Lower bounds from smaller clusters, for charges (−1, −1, +3, −1) of masses (10, 1.5, 1, 1) in a plane

Four point charges move in a continuous plane, with H = Σ pᵢ²/2mᵢ + Σᵢ<ⱼ qᵢqⱼ/rᵢⱼ and ħ = 1. Particles 1 to 4 have charges −1, −1, +3, −1 and masses 10, 1.5, 1, 1. E is the bottom of the spectrum, at zero total momentum. Labels such as 13 name groups of particles. Bound E by splitting H.

Bounds are rounded outwards (lower ones down, upper ones up), with each ν in the sums over pairs rounded down. Gaps, and percentages of them, come from the printed numbers.

If H is split into pieces, E is at least the sum of their ground energies. An attraction −g/r with kinetic energy νk²/2, where the momentum k is conjugate to the separation, has the ground energy −2g²/ν. An isolated pair has ν = 1/mᵢ + 1/mⱼ:
attracting pairs | g | ν | energy alone
13 | 3 | 1.1 | −16.36
23 | 3 | 5/3 | −10.8
34 | 3 | 2 | −9

Drop the repulsions (12, 14, 24) and divide each particle's kinetic energy equally among its attractions. Rounded down, the pairs get ν₁₃ = 13/30; ν₂₃ = 1; ν₃₄ = 4/3, so E ≥ −2[9/(13/30) + 9/1 + 9/(4/3)] ≥ −73.039. Better, particle 3 gives 0.78 to 13 and 0.22 to 23. Then ν₁₃ = 0.88; ν₂₃ = 0.8866; ν₃₄ = 1, and E ≥ −2[9/0.88 + 9/0.8866 + 9/1] ≥ −58.757.

At zero total momentum p₁ can be eliminated, and any combination Σcₙpₙ with cⱼ − cᵢ = 1 (and c₁ = 0) is conjugate to the separation of i and j. A semidefinite program picks
k₁₃ = 0.4p₂ + p₃ + 0.386p₄, ν₁₃ = 0.911
k₂₃ = −0.696p₂ + 0.304p₃ + 0.02p₄, ν₂₃ = 1.279
k₃₄ = −0.019p₂ − 0.212p₃ + 0.788p₄, ν₃₄ = 1.551
To three decimals, Σνk² is 0.766p₂² + 1.099p₃² + 1.099p₄² + 0.2p₂·p₃ + 0.199p₂·p₄ + 0.201p₃·p₄, and twice the kinetic energy is 0.767p₂² + 1.1p₃² + 1.1p₄² + 0.2p₂·p₃ + 0.2p₂·p₄ + 0.2p₃·p₄. Unrounded, the latter minus the former is positive semidefinite. So E ≥ −2[9/0.911 + 9/1.279 + 9/1.551] ≥ −45.438.

A triple can also keep part of a repulsion. Each takes a positive part of the kinetic form, which fixes its three ν (rounded here, with their shares of the isolated values; the rest of each is spent in triples that lack that pair). Its energy is at least inf (hφ)/φ for its Hamiltonian h and any φ > 0 (Barta). Here log φ is a polynomial of 255 terms in compactified distances, and Bernstein expansions verify the infimum. With optimized shares:
123: potential −1.92/r₁₃ − 1.89/r₂₃ + 1/r₁₂, with ν₁₃ = 0.6877 (63%), ν₂₃ = 1.0306 (62%), ν₁₂ = 0.3445 (45%). Its pair 13 alone would have −10.72, and the triple is above −14.3354.
134: potential −1.08/r₁₃ − 1.74/r₃₄ + 1/r₁₄, with ν₁₃ = 0.3782 (34%), ν₃₄ = 1.0720 (54%), ν₁₄ = 0.4407 (40%). Its pair 13 alone would have −6.168, and the triple is above −8.4172.
234: potential −1.11/r₂₃ − 1.26/r₃₄ + 1/r₂₄, with ν₂₃ = 0.5438 (33%), ν₃₄ = 0.7376 (37%), ν₂₄ = 0.5410 (32%). Its pair 23 alone would have −4.531, and the triple is above −5.4950.
So E ≥ −14.3354 − 8.4172 − 5.4950 ≥ −28.248.

From above, 200 correlated Gaussians give E ≤ −27.068, in ball arithmetic. Relative to that energy:
pieces | E ≥ | gap | seconds
pairs, equal shares | −73.039 | 170% | –
pairs, tuned shares | −58.757 | 117% | –
pairs, mixed momenta | −45.438 | 68% | 0.03
triples | −28.248 | 4.4% | 200
Thus −28.248 ≤ E ≤ −27.068, from the row for triples. Triples close 94% of the gap that pairs leave.

The rest is uncertified. The triples' own trial energies add up to −28.008, so up to about 20% of their gap comes from bounding them, and the rest from the splitting. With the repulsions dropped, the best triples would give about −43.9. In the Gaussian state the repulsion is 5.20 (12), 3.89 (14) and 3.01 (24), or 66% of the pairs' gap of 18.370. Each triple's mean in that state exceeds its bound. The last column is the loss, relative to |E|, of the best splitting without that triple and its copies.
triple | mean | excess, over all copies | loss without it
123 | −13.9715 | 0.3639 | 25%
134 | −8.0288 | 0.3884 | 18%
234 | −5.0682 | 0.4268 | 12%

The relaxations' optimal ⟨1/r⟩, beside the Gaussian state's:
pairs | coupling | pairs' optimum | triples' optimum | Gaussians
12 | +1 | dropped | 5.0 | 5.20
13 | −3 | 13.2 | 11 | 11.0
14 | +1 | dropped | 3.8 | 3.89
23 | −3 | 9.38 | 6.5 | 6.48
24 | +1 | dropped | 2.6 | 3.01
34 | −3 | 7.74 | 4.9 | 4.60